NO¹⁴⁺ at a bond length of 0.8: bounding the mean distance from the nucleus of charge 8 from both sides by a moment bootstrap

An electron moves around two fixed nuclei on the z axis: A, of charge 8, at z = −0.4, and B, of charge 7, at z = 0.4. Its distances are a from A and b from B. E is the ground-state energy. In atomic units, without the constant Coulomb energy between A and B,
  H = −∇²/2 + V, with V = −8/a − 7/b.
Take it as known from a trial state that E ≤ −40.8535. The trial state's other means are not bounds, however. The task is to bound the mean distance from the nucleus of charge 8 in the exact state, without a basis set.

The configurations are |a − b| ≤ 0.8 ≤ a + b. Let c = (a² + b² − 0.64)/(2ab), the cosine of the angle between the directions to A and B. The lowest state is unique and has no nodes, so it is a function of a and b. With Δ = ∇²,
  |∇a|² = 1, |∇b|² = 1, ∇a·∇b = c, Δa = 2/a, Δb = 2/b.
The quantity to bound is the mean of O = a. In the trial state, which comes from a large variational calculation, this mean is about 0.193 (computed).

Let ψ be the lowest state, ⟨X⟩ the mean of X with weight |ψ|², and g = ∇ ln ψ. For any function f, ⟨f(H − E)⟩ = 0, which after integrating by parts reads
  ⟨f|g|²/2 + f(V − E) − Δf/4⟩ = 0.
For any vector field Y, integrating by parts gives
  ⟨Y·g + div Y/2⟩ = 0,
where div(h∇v) = ∇h·∇v + hΔv. Here Y and ∇f must stay bounded near the charges, have no jumps, and grow at most like a power, so that no boundary term is left. The bootstrap keeps a few of these identities, forgets that they come from a wave function, and allows any probability distribution of the configuration and of g that satisfies them. The bound is the most extreme mean of any allowed distribution. An identity that this distribution already satisfies can't improve it alone. One that it violates may not either, if other distributions tie with it. To prove a bound, add the identities with multipliers, so that f and Y become sums. Completing the square in g gives
  ⟨f(V − E) − Δf/4 + div Y/2 − |Y|²/(2f)⟩ ≤ 0, provided that f ≥ 0.
As f ≥ 0, this stays true with E raised to −40.8535. Call the function in these brackets U. Then if O + U ≥ C everywhere, ⟨O⟩ ≥ C, and if O − U ≤ C everywhere, ⟨O⟩ ≤ C. “Proved” means that this was verified rigorously for all configurations by Bernstein subdivision. Proved bounds are rounded outwards. Limits are for ε → 0⁺, and a vanishing probability can still add to a mean that is large there. The distributions are rounded, so they meet even the kept identities only to within about 3% of their terms.

Each round scans a list of 27 simple identities for single additions, taking each f with its matching Y. It also looks for groups, by adding all the identities up to some degree and, if they gain, dropping the least useful in turn. It sets aside additions that gain too little, are numerically doubtful, or would bring more than 6 new identities or 14 in all. Of the rest it keeps the one with the largest estimate of ln(old gap/new gap)/(n + 1), even if another has a better bound. Here n is the number of identities added, and the gap is to the trial state's mean of O. Any other additions shown are picked afterwards, and only if their bounds are worse and don't nearly tie. The tests on the distributions also come afterwards, and play no part in the choice.

First the lower bound. Start with (1), (2) and (3):
  (1) f = 1: ⟨|g|²⟩/2 − 8⟨1/a⟩ − 7⟨1/b⟩ − E = 0.
  (2) Y = ∇a: ⟨∇a·g⟩ + ⟨1/a⟩ = 0.
  (3) Y = ∇b: ⟨∇b·g⟩ + ⟨1/b⟩ = 0.
With f = 0.0001 and Y = 0.002∇a + 0.0008∇b, ⟨O⟩ ≥ 0.034 is proved.

Round 1. Some of the candidate identities:
  (4) f = a: ⟨a|g|²⟩/2 − ⟨1/a⟩/2 − 8 − 7⟨a/b⟩ − E⟨a⟩ = 0.
  (5) Y = a∇a: ⟨a∇a·g⟩ + 3/2 = 0.
  (6) Y = a∇b: ⟨a∇b·g⟩ + ⟨a/b⟩ + ⟨c⟩/2 = 0.
  (7) f = b: ⟨b|g|²⟩/2 − ⟨1/b⟩/2 − 7 − 8⟨b/a⟩ − E⟨b⟩ = 0.
  (8) f = ab: ⟨ab|g|²⟩/2 − ⟨a/b⟩/2 − ⟨b/a⟩/2 − 7⟨a⟩ − 8⟨b⟩ − ⟨c⟩/2 − E⟨ab⟩ = 0.
  (9) Y = ab∇a: ⟨ab∇a·g⟩ + 3⟨b⟩/2 + ⟨ac⟩/2 = 0.
  (10) Y = ab∇b: ⟨ab∇b·g⟩ + 3⟨a⟩/2 + ⟨bc⟩/2 = 0.
  (11) Y = b∇a: ⟨b∇a·g⟩ + ⟨b/a⟩ + ⟨c⟩/2 = 0.
  (12) Y = b∇b: ⟨b∇b·g⟩ + 3/2 = 0.
Adding identities to those kept so far would give (computed):
  (4), (5) and (6): ⟨O⟩ ≥ 0.104
  (8), (9) and (10): ⟨O⟩ ≥ 0.057
  (7), (11) and (12): ⟨O⟩ ≥ 0.119
  (4), (7) and (11): ⟨O⟩ ≥ 0.161
Keep (4), (7) and (11). Leaving one of them out would give, for example (computed):
  (4) and (7) alone: ⟨O⟩ ≥ 0.079
  (7) and (11) alone: ⟨O⟩ ≥ 0.119
With f = 0.00874 − 0.0103a + 0.0754b and Y = (0.69b − 0.002)∇a + 0.0541∇b, ⟨O⟩ ≥ 0.16 is proved.
The allowed distribution with the smallest ⟨O⟩ is about this one (computed), which no wave function has:
  probability 0.516 at a = 0.124, b = 0.924 (on the axis, on the side of A), with g = −8.24∇a − 0.7∇b
  probability 0.45 at a = 0.1115, b = 0.6885 (between A and B, on the side of A), with g = −7.95∇a − 0.91∇b
  probability 0.026 at a = 0.85, b = 0.05 (on the axis, on the side of B), with g = −8.66∇a − 14.4∇b
  probability 0.008 at a = 0.78, b = 0.02 (between A and B, on the side of B), with g = −5.3∇a − 24.4∇b
  probability 0.019ε at a = 1/ε, b = 1/ε + 0.8 (far away, on the axis, on the side of A), with g = −10.6∇a

Round 2. Some of the candidate identities, tested on this distribution with E = −40.8535:
  (8) as above.
    Here the left side tends to +∞.
  (10) as above.
    Here the left side tends to −∞.
  (6) as above.
    Here the left side is −1.05 + 0.90 + 0.04 ≈ −0.11.
  (13) f = b²: ⟨b²|g|²⟩/2 − 3/2 − 8⟨b²/a⟩ − 7⟨b⟩ − E⟨b²⟩ = 0.
    Here the left side tends to +∞.
  (14) Y = b²∇a: ⟨b²∇a·g⟩ + ⟨b²/a⟩ + ⟨bc⟩ = 0.
    Here the left side tends to −∞.
  (15) Y = b²∇b: ⟨b²∇b·g⟩ + 2⟨b⟩ = 0.
    Here the left side tends to −∞.
  (9) as above.
    Here the left side tends to −∞.
  (12) as above.
    Here the left side is −2.32 + 1.50 ≈ −0.82.
Adding identities to those kept so far would give (computed):
  (6): no gain (meaning under about 1% of what is left to gain)
  (13), (14) and (15): ⟨O⟩ ≥ 0.165
  (12): ⟨O⟩ ≥ 0.163
  (8), (9) and (10): ⟨O⟩ ≥ 0.176
Keep (8), (9) and (10). Leaving one of them out would give, for example (computed):
  (8) and (10) alone: ⟨O⟩ ≥ 0.163
  (8) and (9) alone: ⟨O⟩ ≥ 0.162
With f = 0.01212 − 0.013a + 0.0383b + 0.0034ab and Y = (0.017 + 0.4b + 0.04ab)∇a + (0.0343 − 0.06ab)∇b, ⟨O⟩ ≥ 0.1754 is proved.
The allowed distribution with the smallest ⟨O⟩ is about this one (computed), which no wave function has:
  probability 0.415 at a = 0.14, b = 0.66 (between A and B, on the side of A), with g = −7.93∇a − 0.8∇b
  probability 0.36 at a = 0.1, b = 0.9 (on the axis, on the side of A), with g = −8.35∇a − 0.63∇b
  probability 0.22 at a = 0.35, b = 0.91 (on the side of A), with g = −9.05∇a − 0.35∇b
  probability 0.005 at a = 0.834, b = 0.034 (on the axis, on the side of B), with g = −11.9∇a − 12.2∇b
  probability 1.2ε at a = ε, b = 0.8 + ε (at A), with g = −7.88∇a − 0.8∇b

Round 3. Some of the candidate identities, tested on this distribution with E = −40.8535:
  (5) as above.
    Here the left side is −1.55 + 1.50 ≈ −0.05.
  (6) as above.
    Here the left side is −0.376 + 0.335 + 0.029 ≈ −0.012.
  (13) as above.
    Here the left side is 24.1 − 1.5 − 44.0 − 5.6 + 26.7 ≈ −0.3.
  (16) Y = a²∇b: ⟨a²∇b·g⟩ + ⟨a²/b⟩ + ⟨ac⟩ = 0.
    Here the left side is −0.187 + 0.148 + 0.020 ≈ −0.019.
  (14) as above.
    Here the left side is −5.59 + 5.50 + 0.15 ≈ 0.06.
  (15) as above.
    Here the left side is −2.20 + 1.60 ≈ −0.60.
Adding identities to those kept so far would give (computed):
  (5), (6), (13) and (16): ⟨O⟩ ≥ 0.1874
  (13), (14) and (15): ⟨O⟩ ≥ 0.1769
  (5): ⟨O⟩ ≥ 0.1780
Keep (5), (6), (13) and (16). Leaving one of them out would give, for example (computed):
  (5), (6) and (16) alone: ⟨O⟩ ≥ 0.1835
  (5), (6) and (13) alone: ⟨O⟩ ≥ 0.1808
With f = 0.06404 − 0.0757a + 0.0299b + 0.035ab − 0.01b² and Y = (0.477 − 0.6a + 0.19b + 0.4ab)∇a + (0.02294 + 0.2a − 0.15a² − 0.17ab)∇b, ⟨O⟩ ≥ 0.187 is proved.
One more round was tried, but did not end in a better proved bound.

Now the upper bound. Start with (1), (2) and (3).
No bound is found with these alone, so the search first adds (4) and (6).
With f = 0.0004 + 0.0646a and Y = 0.05∇a + (0.46a − 0.003)∇b, ⟨O⟩ ≤ 0.6 is proved.
The allowed distribution with the largest ⟨O⟩ is about this one (computed), which no wave function has:
  probability 0.86 at a = 0.133, b = 0.933 (on the axis, on the side of A), with g = −5.56∇a − 6.47∇b
  probability 0.14 at a = 0.018, b = 0.782 (between A and B, on the side of A), with g = −32∇a − 3.4∇b
  probability 5.2ε at a = 0.8 + ε, b = ε (at B), with g = −0.96∇a − 7.01∇b
  probability 0.47ε at a = 1/ε + 0.8, b = 1/ε (far away, on the axis, on the side of B), with g = −7.12∇b

Round 1. Some of the candidate identities, tested on this distribution with E = −40.8535:
  (17) f = a²: ⟨a²|g|²⟩/2 − 3/2 − 7⟨a²/b⟩ − 8⟨a⟩ − E⟨a²⟩ = 0.
    Here the left side tends to +∞.
  (18) Y = a²∇a: ⟨a²∇a·g⟩ + 2⟨a⟩ = 0.
    Here the left side tends to −∞.
  (16) as above.
    Here the left side tends to −∞.
  (12) as above.
    Here the left side is −9.87 + 1.50 ≈ −8.37.
  (11) as above.
    Here the left side is −16.1 + 12.1 + 0.4 ≈ −3.6.
Adding identities to those kept so far would give (computed):
  (16), (17) and (18): ⟨O⟩ ≤ 0.33
  (12): ⟨O⟩ ≤ 0.58
  (11): ⟨O⟩ ≤ 0.58
Keep (16), (17) and (18). Leaving one of them out would give, for example (computed):
  (17) and (18) alone: ⟨O⟩ ≤ 0.55
  (16) and (17) alone: ⟨O⟩ ≤ 0.34
With f = 0.0147 − 0.018a + 0.1771a² and Y = (0.11 + 0.1a²)∇a + (0.02 − 0.23a + 1.5a²)∇b, ⟨O⟩ ≤ 0.333 is proved.
The allowed distribution with the largest ⟨O⟩ is about this one (computed), which no wave function has:
  probability 0.503 at a = 0.37, b = 1.17 (on the axis, on the side of A), with g = −3.83∇a − 4.34∇b
  probability 0.41 at a = 0.19, b = 0.61 (between A and B, on the side of A), with g = −6.43∇a − 1.7∇b
  probability 0.087 at a = 0.7465, b = 0.0535 (between A and B, on the side of B), with g = −1.7∇a − 6.85∇b
  probability 1.8ε at a = ε, b = 0.8 + ε (at A), with g = −7.48∇a − 1.4∇b
  probability 0.032ε² at a = 1/ε + 0.8, b = 1/ε (far away, on the axis, on the side of B), with g = −0.56∇a − 8.47∇b

Round 2. Some of the candidate identities, tested on this distribution with E = −40.8535:
  (7) as above.
    Here the left side is 22.5 − 1.4 − 7.0 − 34.8 + 34.5 ≈ 13.8.
  (11) as above.
    Here the left side is −5.97 + 4.35 + 0.003 ≈ −1.62.
  (12) as above.
    Here the left side is −3.65 + 1.50 ≈ −2.15.
  (5) as above.
    Here the left side is −1.55 + 1.50 ≈ −0.05.
  (19) f = a³: ⟨a³|g|²⟩/2 − 3⟨a⟩ − 7⟨a³/b⟩ − 8⟨a²⟩ − E⟨a³⟩ = 0.
    Here the left side tends to +∞.
  (20) Y = a³∇a: ⟨a³∇a·g⟩ + 5⟨a²⟩/2 = 0.
    Here the left side tends to −∞.
  (21) Y = a³∇b: ⟨a³∇b·g⟩ + ⟨a³/b⟩ + 3⟨a²c⟩/2 = 0.
    Here the left side tends to −∞.
Adding identities to those kept so far would give (computed):
  (7), (11) and (12): ⟨O⟩ ≤ 0.298
  (5): ⟨O⟩ ≤ 0.327
  (19), (20) and (21): ⟨O⟩ ≤ 0.269
Keep (19), (20) and (21). Leaving one of them out would give, for example (computed):
  (19) and (20) alone: ⟨O⟩ ≤ 0.322
With f = 0.0169 + 0.0477a − 0.12a² + 0.42a³ and Y = (0.164 + 0.1a² + 0.4a³)∇a + (−0.0008 + 0.142a − 0.7a² + 3.3a³)∇b, ⟨O⟩ ≤ 0.273 is proved.
The allowed distribution with the largest ⟨O⟩ is about this one (computed), which no wave function has:
  probability 0.413 at a = 0.168, b = 0.968 (on the axis, on the side of A), with g = −7.17∇a − 0.81∇b
  probability 0.35 at a = 0.25, b = 0.55 (between A and B, on the side of A), with g = −6.33∇a − 1.5∇b
  probability 0.1 at a = 0.71, b = 1.51 (on the axis, on the side of A), with g = −2.54∇a − 6.6∇b
  probability 0.084 at a = 0.0365, b = 0.7635 (between A and B, on the side of A), with g = −8.87∇a − 0.2∇b
  probability 0.053 at a = 0.732, b = 0.068 (between A and B, on the side of B), with g = −2.46∇a − 6.72∇b
  probability 0.09ε at a = 0.8 + ε, b = ε (at B), with g = −2.24∇a − 7.01∇b

Round 3. Some of the candidate identities, tested on this distribution with E = −40.8535:
  (5) as above.
    Here the left side is −1.49 + 1.50 ≈ 0.01.
  (10) as above.
    Here the left side is −1.27 + 0.40 + 0.15 ≈ −0.72.
  (12) as above.
    Here the left side is −3.10 + 1.50 ≈ −1.60.
Adding identities to those kept so far would give (computed):
  (5): ⟨O⟩ ≤ 0.267
  (10): ⟨O⟩ ≤ 0.238
  (12): ⟨O⟩ ≤ 0.249
Keep (10). With f = 0.0233 + 0.049a − 0.144a² + 0.36a³ and Y = (0.216 − 0.06a² + 0.4a³)∇a + (0.0006 + 0.17a − 0.6a² − 0.06ab + 2.6a³)∇b, ⟨O⟩ ≤ 0.24 is proved.
One more round was tried, but did not end in a better proved bound.

Together, 0.187 ≤ ⟨O⟩ ≤ 0.24.